The saturation field of the spin-3/2 Heisenberg chain with single-ion anisotropy and biquadratic exchange

Each site n ∈ ℤ has a spin Sₙ of length 3/2 (ħ = 1), and

H = H₀ − h Sᶻ_total, with H₀ = Σₙ [Sₙ·Sₙ₊₁ − (Sᶻₙ)² − 0.1 (Sₙ·Sₙ₊₁)²].

Bracket h_sat, the least h at which the polarized state is a ground state.

Bounds and percentage ranges are rounded outwards (lower ends down, upper ends up). Excesses come from the printed numbers.

The polarized state has ⟨H₀⟩ = 9/4 − 9/4 − 0.1 × 81/16 = −0.50625 per site. A magnon (one spin lowered by a step) of momentum k costs h + T(k), with T(k) = −0.55 + 2.55 cos k.

With u = cos k, h + T = h + 2.55u − 0.55. This is h + 2 at k = 0 and h − 3.1 at k = π. Over all k, the largest root in h occurs at k = π. Below it a magnon lowers the energy, so h_sat ≥ h₁ = 3.1, where h + T = 2.55(u + 1).

N magnons that change H₀ by E prove h_sat ≥ −E/N. A site named twice is lowered twice. On Bloch sums of the magnon pairs S₁S₁, S₁S₂, S₁S₃ and S₁S₄ with momentum 0, H₀ changes by [[−4.3, 2.1√3, 0, 0], [2.1√3, −0.65, 2.55, 0], [0, 2.55, −1.1, 2.55], [0, 0, 2.55, −1.1]], with lowest level at most −6.9701, so h_sat ≥ 3.4850, above h₁. Each row below limits the span from the first magnon to the last, in sites, which cramps the larger N.

N | greatest span | states | momentum | mean span | h_sat ≥ | above h₁?
2 | 48 | 49 | 0 | 0.7 | 3.5025 | yes
3 | 24 | 325 | π | 0.6 | 3.8071 | yes
4 | 12 | 454 | 0 | 4.8 | 3.6302 | yes
5 | 8 | 478 | π | 4.6 | 3.6674 | yes
6 | 6 | 392 | 0 | 4.1 | 3.7442 | yes

The three magnons favour S₁S₁S₁ (61%), S₁S₁S₂ (13%) and S₁S₂S₂ (13%), with the rest spread over other configurations.

From above, H is the sum of the translates of

K = S₁·S₂ − (1/2) [(Sᶻ₁)² + (Sᶻ₂)²] − (1/10) (S₁·S₂)² − h[(1/2) (Sᶻ₁ + Sᶻ₂)],

whose polarized state lies below all its states with 1, 2, 3 and 4 magnons beyond h ≈ 3.100, 3.894, 4.0792 and 1.947 respectively (no larger number needs more than the highest of these), so h_sat ≤ 4.080. Longer runs of sites, and added terms that cancel between translates, give these upper bounds:

cluster | equal shares | best terms added | excess over 3.8071 | time
S₁S₂ | 4.080 | 4.080 | 7.2% | 0.04 s
S₁S₂S₃ | 5.328 | 3.979 | 4.5% | 0.06 s
S₁…S₄ | 4.962 | 3.905 | 2.6% | 0.2 s

So 3.8071 ≤ h_sat ≤ 3.905, which exceeds h₁ by 22.8 to 26.0%. The lower bound comes from the row with N = 3 and greatest span 24, and the upper from the row S₁…S₄, by separate certificates that are not printed.

With coupling g on (Sₙ·Sₙ₊₁)², and 2, 3 and 4 magnons kept within spans of only 32, 16 and 10 sites, which can understate or hide their binding:

g | h₁ | reached at | from 2 to 4 magnons | best upper bound on S₁…S₄
−0.05 | 3.55 | k = π | 3.6793 (N = 3) | 3.7592
−0.15 | 2.65 | k = π | 3.9735 (N = 3) | 4.0628
−0.2 | 2.2 | k = π | 4.1497 (N = 3) | 4.2301
−0.3 | 1.3 | k = π | 4.5138 (N = 3) | 4.5800
−0.4 | 0.4 | k = π | 4.8853 (N = 3) | 4.9417